Cutting planes from counting electrons and coupling spins: 7 electrons in 6 orbitals of the isocyanato radical with its N–C bond stretched to 3.10 Å

The isocyanato radical (CNO, SMILES [N]=C=O), with its N–C bond stretched from 1.20 to 3.10 Å. It lies along z. Bond lengths in Å: C–O 1.16. We keep 7 electrons in 6 atom-centred combinations of ROHF/def2-SVP orbitals of the doublet, and freeze the other 14. They are 1 = s(N), 2 = py(C), 3 = py(O), 4 = px(N), 5 = py(N), 6 = pz(N).

H = Σ h_pq E_pq + ½ Σ (pq|rs)(E_pq E_rs − δ_qr E_ps), where E_pq = a_p†a_q + b_p†b_q, and a and b annihilate up and down electrons. Our bounds are for this finite model, defined by these rounded integrals, with h_pq = h_qp, (pq|rs) = (qp|rs) = (rs|pq) and all others zero. All energies are in millihartree.
h11 = −3660, h22 = −1592, h33 = −1858, h44 = −3182, h55 = −3222, h66 = −3261, h16 = 29, h23 = −172, h25 = 1, h35 = −2
(11|11) = 679, (11|22) = 168, (11|33) = 124, (11|44) = 657, (11|55) = 667, (11|66) = 677, (22|22) = 642, (22|33) = 388, (22|44) = 166, (22|55) = 166, (22|66) = 175, (33|33) = 833, (33|44) = 123, (33|55) = 123, (33|66) = 127, (44|44) = 684, (44|55) = 625, (44|66) = 634, (55|55) = 707, (55|66) = 645, (66|66) = 729
(14|14) = 135, (15|15) = 137, (16|16) = 138, (23|23) = 7, (45|45) = 35, (46|46) = 36, (56|56) = 36
(11|23) = −2, (11|25) = −1, (11|35) = 1, (22|16) = −21, (22|23) = −2, (22|25) = −2, (33|16) = −12, (33|23) = −11, (33|25) = −1, (44|16) = −1, (44|23) = −2, (44|25) = −1, (44|35) = 1, (55|16) = −1, (55|23) = −2, (55|25) = −1, (55|35) = 1, (66|16) = −2, (66|23) = −3, (66|25) = −1, (66|35) = 1
(14|46) = −1, (15|56) = −1, (16|23) = 1

How far can a lower bound on the energy E of the lowest doublet be raised by linear inequalities that can be derived by hand, with no new matrix conditions? The variational 2-RDM (two-electron reduced density matrix) lower bound, or bootstrap, is a semidefinite program. Its unknowns are the one- and two-body moments (expectation values), and it minimizes ⟨H⟩ under conditions that the true state meets. The moments that it finds, the minimizer, need not be those of any state. They can be taken real, and averaged over spin rotations and the changes of orbitals' signs that leave H unchanged. For an open shell, averaging over rotations makes the program smaller but the bound weaker. We start with the sum rules ⟨N⟩ = 7, ⟨E_pq N⟩ = 7⟨E_pq⟩ and ⟨S²⟩ = ¾, and with ⟨O†O⟩ ≥ 0 for every O that removes two electrons (the P condition), adds two (Q) or moves one (G). At each step we try several further conditions, and keep the cheapest that gains at least half as much as the best.

For orbital 1, say, n1 = E11, m1 = 2 − n1, q1 = n1 − 1, S1 is its spin, and z1 and s1 project on zero and single occupation. A configuration lists the number of electrons in each orbital. The upper bound comes from a truncated configuration-interaction (CI) trial state, here CI in the configurations 211210, 202210, 211012, 202012, 220210, 220012, 011212 and 002212, at −12732.087. Its main configurations, with their weights rounded down, are 211210 36.0%, 202210 33.7%, 211012 13.8%, 202012 13.3%, 220210 2.0%, 220012 0.80%. We build several such states with the help of full CI, which is affordable here, and pick one with a small error. Full CI also guides the search, by showing how much is left to gain. Numbers are computed in floating point unless they are called proved. Proved bounds are rounded outwards. Unproved energies and gains can be off by 1 in their last digit, as we round them so that they add up. Working uses the printed numbers, an expectation value given without working uses the unrounded moments, and a 0 may be a small number rounded.

Step 1. P, Q and G give −12740.323, which leaves a gap of 8.236. We show a few of the moments, rounded, in units of 10⁻⁴. We mostly pick ones that differ a lot from the trial state's, or that a test below depends on.
moment | meaning | trial state | minimizer
s4 | px(N) singly occupied | 0 | 6353
q2q5 | excess electrons in py(C) times excess electrons in py(N) | 0 | −643
S2·S5 | spin correlation of py(C) and py(N) | 0 | −544
S2·S6 | spin correlation of py(C) and pz(N) | 0 | −467
S4·S5 | spin correlation of px(N) and py(N) | 0 | −2391
S5·S6 | spin correlation of py(N) and pz(N) | 0 | 1202
E65² | a pair from py(N) to pz(N) | 0 | −2592
Against the trial state, the minimizer changes the terms of H that move no electrons by −29.22. Among the others, it saves most on moving a pair from py(N) to pz(N) (−9.33).

To find the numbered tests, we scan thousands of simple inequalities at the minimizer, and pick a few that it breaks, favouring short ones with a large estimated gain.

(1) An odd number of electrons in py(C), py(O) and py(N) leaves a net spin. With Y = q2 + q3 + q5 and T = S2 + S3 + S5, Y + 2Tz is odd, so its square is at least 1, and averaging over rotations gives 3Y² + 4T² ≥ 3.
⟨Y²⟩ = ⟨3 − s2 − s3 − s5 + 2 q2q3 + 2 q2q5 + 2 q3q5⟩ = 30000 − 5190 − 5184 − 7945 + 2(−4812) + 2(−643) + 2(640) = 2051
⟨T²⟩ = ⟨¾ s2 + ¾ s3 + ¾ s5 + 2 S2·S3 + 2 S2·S5 + 2 S3·S5⟩ = ¾(5190) + ¾(5184) + ¾(7945) + 2(−3593) + 2(−544) + 2(−465) ≈ 4535
⟨3Y² + 4T² − 3⟩ = 3(2051) + 4(4535) − 30000 = −5707, which is impossible. The trial state gives 0.

(2) Let T = S2 + S3, the spin of py(C) and py(O), and R = S − T. They must couple to spin ½, so T·S = ½(S² + T² − R²) is 0 if T² = 0, and otherwise has these ranges: T² = ¾, −¼ to ¾; T² = 2, −½ to 1. So T² + 3 T·S ≥ 0.
⟨T²⟩ = ⟨¾ s2 + ¾ s3 + 2 S2·S3⟩ = ¾(5190) + ¾(5184) + 2(−3593) = 594.5
⟨T·R⟩ = ⟨S1·S2 + S2·S4 + S2·S5 + S2·S6 + S1·S3 + S3·S4 + S3·S5 + S3·S6⟩ = −1 + (−352) + (−544) + (−467) + (−2) + (−436) + (−465) + (−435) = −2702
With T·S = T² + T·R, ⟨T² + 3 T·S⟩ = ⟨4 T² + 3 T·R⟩ = 4(594.5) + 3(−2702) = −5728, which is impossible. The trial state gives 0.

(3) While pz(N) holds one electron, the other orbitals have spin 0 or 1, to make ½ in all. Then S6·S = ½(S² + S6² − (S − S6)²) is ¾ or −¼. So S6·S ≤ ¾ s6.
⟨S6·S⟩ = ⟨¾ s6 + S1·S6 + S2·S6 + S3·S6 + S4·S6 + S5·S6⟩ = ¾(2524) + 0 + (−467) + (−435) + 1022 + 1202 = 3215
⟨¾ s6 − S6·S⟩ = ¾(2524) − 3215 = −1322, which is impossible. The trial state gives 0.

A triangle inequality says that the probabilities of an occupation pattern on three spin orbitals and of its opposite have a nonnegative sum.
A condition's cost is its number of Lagrange multipliers: one for an equation or inequality, and r(r + 1)/2 for each spin block with r rows, which makes 2034 for P, Q and G. Its gain is the rise in the bound when we add it and solve again.
condition | cost | gain
(1) alone | 1 | 0.814
(2) alone | 1 | 7.319
(3) alone | 1 | 0.206
(3) for every choice of orbitals | 6 | 0.322
(2) for every choice of orbitals | 15 | 7.339
(1) for every choice of orbitals | 20 | 7.294
all triangle inequalities | 440 | 7.793
We keep (2) alone, and the gap falls to 0.917.

Step 2.
moment | meaning | trial state | minimizer
s4 | px(N) singly occupied | 0 | 1468
S1·S5 | spin correlation of s(N) and py(N) | 0 | 13
S4·S5 | spin correlation of px(N) and py(N) | 0 | −2407
S5·S6 | spin correlation of py(N) and pz(N) | 0 | 1418
E61² | a pair from s(N) to pz(N) | −691 | −824

(4) An odd number of electrons in py(N) leaves a net spin. With Y = q5 and T = 2 S4 + S5, Y + 2Tz is odd, so 3Y² + 4T² ≥ 3.
⟨Y²⟩ = ⟨1 − s5⟩ = 10000 − 9961 = 39
⟨T²⟩ = ⟨3 s4 + ¾ s5 + 4 S4·S5⟩ = 3(1468) + ¾(9961) + 4(−2407) ≈ 2247
⟨3Y² + 4T² − 3⟩ = 3(39) + 4(2247) − 30000 = −20895, which is impossible. The trial state gives 0.

(5) While s(N) holds one electron, the other orbitals have spin 0 or 1, to make ½ in all. Then S1·S = ½(S² + S1² − (S − S1)²) is ¾ or −¼. So S1·S ≤ ¾ s1.
⟨S1·S⟩ = ⟨¾ s1 + S1·S2 + S1·S3 + S1·S4 + S1·S5 + S1·S6⟩ = ¾(1) + 0 + 0 + 2 + 13 + 0 = 15.75
⟨¾ s1 − S1·S⟩ = ¾(1) − 15.75 = −15, which is impossible. The trial state gives 0.

(6) The spin of py(N) can couple to pz(N) only while that holds one electron, and S5·S6 is −¾ in a singlet and ¼ in a triplet. So S5·S6 ≤ ¼ s6.
⟨¼ s6 − S5·S6⟩ = ¼(1430) − 1418 = −1060.5, which is impossible. The trial state gives 0.

condition | cost | gain
(4) alone | 1 | 0.090
(5) alone | 1 | 0.178
(6) alone | 1 | 0.058
(5) for every choice of orbitals | 6 | 0.430
(1) for every choice of orbitals | 20 | 0.031
(4) for every choice of orbitals | 30 | 0.090
(6) for every choice of orbitals | 30 | 0.242
all triangle inequalities | 440 | 0.487
The last addition has cut the gain of (1) for every choice of orbitals from 7.294 to 0.031. We keep (5) for every choice of orbitals, and the gap falls to 0.487.

Step 3.
moment | meaning | trial state | minimizer
s6 | pz(N) singly occupied | 0 | 1735
q3q4 | excess electrons in py(O) times excess electrons in px(N) | 1923 | 1720
q3q6 | excess electrons in py(O) times excess electrons in pz(N) | −1906 | −1559
S4·S5 | spin correlation of px(N) and py(N) | 0 | −566
E54² | a pair from px(N) to py(N) | 0 | −981

(7) An odd number of electrons in s(N) and px(N) leaves a net spin. With Y = m1 − 2 q2 − 2 q3 − q4 and T = S1 + S4, Y + 2Tz is odd, so 3Y² + 4T² ≥ 3.
⟨Y²⟩ = ⟨9 + m1 + 2 z1 − 4 s2 − 4 s3 − s4 − 4 m1q2 − 4 m1q3 − 2 m1q4 + 8 q2q3 + 4 q2q4 + 4 q3q4⟩ = 90000 + 39 + 2(19) − 4(5009) − 4(5008) − 91 − 4(−1) − 4(3) − 2(38) + 8(−4990) + 4(−1818) + 4(1720) = 9522
⟨T²⟩ = ⟨¾ s1 + ¾ s4 + 2 S1·S4⟩ = ¾(0) + ¾(91) + 2(−1) ≈ 66
⟨3Y² + 4T² − 3⟩ = 3(9522) + 4(66) − 30000 = −1170, which is impossible. The trial state gives 0.

(8) Let F be the part of H on py(C), py(O) and pz(N), with the mean field of electrons outside (2 in orbital 1, 1 in orbital 4, 1 in orbital 5), which makes h22 = −924, h33 = −1364, h66 = −802, h23 = −180, h26 = 0 and h36 = 0.
Diagonalizing it for each number of electrons and spin that can occur there, and rounding down to eighths, shows that F is at least: (0, 0) 0, (1, ½) −1428.375, (2, 0) −2197.75, (2, 1) −2100, (3, ½) −2723, (3, 3/2) −2407, (4, 0) −2521.625, (4, 1) −2520.5, (5, ½) −2157.875, (6, 0) −1230.
With X = n2 + n3 + n6 − 3 and T = S2 + S3 + S6, it follows that F ≥ L = −2562 − 162 X + 202 X² − 215 T². This is a subsystem constraint.
As plain numbers, the minimizer has ⟨F⟩ = −2358.26, ⟨X⟩ = −0.386, ⟨X²⟩ = 0.8446 and ⟨T²⟩ = 0.1248, so ⟨F − L⟩ = −2358.26 + 2562 + 162(−0.386) − 202(0.8446) + 215(0.1248) ≈ −2.57, which is impossible. The trial state gives 1.49. Mixing in 2.57/4.06 ≈ 63% of the trial state would repair it, so alone it can close at most that much of the gap.

(9) W = 3 S4·S5 + S4·S6 vanishes unless px(N) has an unpaired electron. If only orbital 5 has one too, W ≥ −9/4, and if only 6 has, W ≥ −¾. If both have, W is 1 in the quartet and −1 ± ½√7 in the doublets. So, rounding down, W ≥ −(19/8) s4.
⟨(19/8) s4 + 3 S4·S5 + S4·S6⟩ = (19/8)(91) + 3(−566) + (−52) ≈ −1534, which is impossible. The trial state gives 0.

condition | cost | gain
(7) alone | 1 | 0.050
(8) alone | 1 | 0.011
(9) alone | 1 | 0.007
(6) for every choice of orbitals | 30 | 0.002
(9) for every choice of orbitals | 120 | 0.011
all triangle inequalities | 440 | 0.059
We keep (7) alone, and the gap falls to 0.437.

Step 4. The unit is now 10⁻⁵.
moment | meaning | trial state | minimizer
s6 | pz(N) singly occupied | 0 | 17740
S4·S5 | spin correlation of px(N) and py(N) | 0 | −10832
S4·S6 | spin correlation of px(N) and pz(N) | 0 | 3527
E61 | an electron from s(N) to pz(N) | 0 | 149
E54² | a pair from px(N) to py(N) | 0 | −3063
Against the trial state, the minimizer changes the terms of H that move no electrons by −4.77. Among the others, it saves most on moving a pair from px(N) to py(N) (−1.07).

(10) W = 3 S4·S5 − S4·S6 vanishes unless px(N) has an unpaired electron. If only orbital 5 has one too, W ≥ −9/4, and if only 6 has, W ≥ −¼. If both have, W is ½ in the quartet and −½ ± ½√13 in the doublets. So, rounding down, W ≥ −(19/8) s4.
⟨(19/8) s4 + 3 S4·S5 − S4·S6⟩ = (19/8)(12053) + 3(−10832) − 3527 ≈ −7397, which is impossible. The trial state gives 0.

condition | cost | gain
(10) alone | 1 | 0.000
(8) alone | 1 | 0.000
(10) for every choice of orbitals | 120 | 0.001
all triangle inequalities | 440 | 0.009
We keep all triangle inequalities, and the gap falls to 0.428.

One more scan finds no promising inequality that differs much from the earlier tests, so we stop.

Erdahl's T1 condition is ⟨O†O + OO†⟩ ≥ 0 for any sum O of products of three annihilators. The three-body terms cancel. T2 is like T1, but for products of a creator followed by two annihilators. T2′ extends T2 by letting each of its two squares add its own single annihilators, on any of the same orbitals, to O.
These four additions cost 448, and close 95% of the gap. Leaving out each addition in turn would lose 0.013, 0.002, 0.000 and 0.009. So (7) could now be dropped. For comparison, P, Q and G would leave 0.575 with all of T1 at a cost of 2695, or 0.257 with all of T2′ at a cost of 30201. On top of all of T2′, our inequalities would still gain 0.015, so it doesn't imply them all.

For the member of the multiplet with Sz = S, which S₊ annihilates, instead of the average over rotations, P, Q and G alone would cost 5772 and leave an energy gap of 0.364.

For the conditions that we kept, the Lagrange multipliers write H as a constant plus terms with nonnegative expectation values (a sum-of-squares certificate, too long to print). Rounding them and the trial state, checking in exact arithmetic and rounding the result outwards proves −12732.515 ≤ E ≤ −12732.086.
Evaluating the certificate in the trial state shows where the remaining gap is, rounded so as to add up: 0.052 in P, 0.068 in Q and 0.308 in G. The other conditions have under 0.001 each. Full CI gives −12732.285, so 0.198 of the gap is the trial state's own error.